Eight impenetrable particles of unequal masses

Point particles of masses 2, 2, 3, 6, 2, 6, 2 and 3 keep that order in a hard box of length 1. H = −Σ(1/mᵢ)∂ᵢ², and ψ vanishes at every contact, so this is a billiard in an 8-simplex. Bound its ground energy E, in units of π².

Bounds are rounded outwards (lower ones down, upper ones up). Percentages come from the printed bounds.

Equal masses m are free fermions with E = 204/m, and adding mass lowers E, so 34 ≤ E ≤ 102.

Let s₀, …, s₈ be the gaps. Their product φ is positive, and its local energy Hφ/φ, whose minimum is a lower bound (Barta), is 1/(s₀s₁) + 1/(s₁s₂) + 2/(3s₂s₃) + 1/(3s₃s₄) + 1/(s₄s₅) + 1/(3s₅s₆) + 1/(s₆s₇) + 2/(3s₇s₈). Apply AM–GM with the weights (8, 6, 6, 3, 8, 3, 7, 7)/48. The resulting monomial is least at s = (8, 14, 12, 9, 11, 11, 10, 14, 7)/96, so π²E ≥ 8×48³/(7⁷·8⁸·9⁹·10¹⁰·11²²·12¹⁸·14³⁵·16¹⁶·18¹²·21⁷)^(1/48), or E ≥ 46.32.

Dropping the kinetic energy of every (k + 1)-th particle turns it into a wall that may stand anywhere. A block between walls costs e/length², and by Hölder the blocks together cost at least (Σ∛e)³. Unequal blocks are triangles and tetrahedra, certified by finite elements. Their e and all cube roots are rounded down.

k | frozen particles | blocks' masses and e | cost
1 | 1, 3, 5, 7 | (2) 1/2; (6) 1/6; (6) 1/6; (3) 1/3 | (0.793 + 0.550 + 0.550 + 0.693)³ ≥ 17.29
1 | 2, 4, 6, 8 | (2) 1/2; (3) 1/3; (2) 1/2; (2) 1/2 | (0.793 + 0.693 + 0.793 + 0.793)³ ≥ 28.99
2 | 1, 4, 7 | (2, 3) 2.062; (2, 6) 1.555; (3) 1/3 | (1.272 + 1.158 + 0.693)³ ≥ 30.45
2 | 2, 5, 8 | (2) 1/2; (3, 6) 1.214; (6, 2) 1.555 | (0.793 + 1.066 + 1.158)³ ≥ 27.46
2 | 3, 6 | (2, 2) 5/2; (6, 2) 1.555; (2, 3) 2.062 | (1.357 + 1.158 + 1.272)³ ≥ 54.31
3 | 1, 5 | (2, 3, 6) 4.415; (6, 2, 3) 4.358 | (1.640 + 1.633)³ ≥ 35.06
3 | 2, 6 | (2) 1/2; (3, 6, 2) 4.622; (2, 3) 2.062 | (0.793 + 1.665 + 1.272)³ ≥ 51.89
3 | 3, 7 | (2, 2) 5/2; (6, 2, 6) 3.514; (3) 1/3 | (1.357 + 1.520 + 0.693)³ ≥ 45.49
3 | 4, 8 | (2, 2, 3) 6.125; (2, 6, 2) 5.418 | (1.829 + 1.756)³ ≥ 46.07

Each particle moves in k of its k + 1 rows, so E ≥ 17.29 + 28.99 ≥ 46.28, E ≥ (30.45 + 27.46 + 54.31)/2 ≥ 56.11 and E ≥ (35.06 + 51.89 + 45.49 + 46.07)/3 ≥ 59.50. From above, try Πsᵃ, with a power a for each gap.

gap | adjacent Σ1/m | a | Σ(1/m)/(2a − 1) | mean s
s₀ | 1/2 | 5/4 | 1/3 | 3.5/35 = 0.100
s₁ | 1/2 + 1/2 = 1 | 7/4 | 2/5 | 4.5/35 = 0.129
s₂ | 1/2 + 1/3 = 5/6 | 3/2 | 5/12 | 4/35 = 0.114
s₃ | 1/3 + 1/6 = 1/2 | 5/4 | 1/3 | 3.5/35 = 0.100
s₄ | 1/6 + 1/2 = 2/3 | 3/2 | 1/3 | 4/35 = 0.114
s₅ | 1/2 + 1/6 = 2/3 | 3/2 | 1/3 | 4/35 = 0.114
s₆ | 1/6 + 1/2 = 2/3 | 3/2 | 1/3 | 4/35 = 0.114
s₇ | 1/2 + 1/3 = 5/6 | 3/2 | 5/12 | 4/35 = 0.114
s₈ | 1/3 | 5/4 | 2/9 | 3.5/35 = 0.100

With Σ(2a + 1) = 35 and the fourth column's sum, Dirichlet's integral gives π²E ≤ 34×33×(281/90)/4. A polynomial factor improves on it:

degree | terms | E ≤ | excess over 59.50 | time
0 | 1 | 88.74 | 49% | 4 ms
1 | 9 | 88.07 | 48% | 5 ms
2 | 45 | 81.20 | 36% | 7 ms
3 | 165 | 79.70 | 34% | 30 ms

So 59.50 ≤ E ≤ 79.70, where the lower bound is that of k = 3. The last trial state has the mean gaps (0.102, 0.130, 0.121, 0.103, 0.112, 0.112, 0.112, 0.119, 0.089).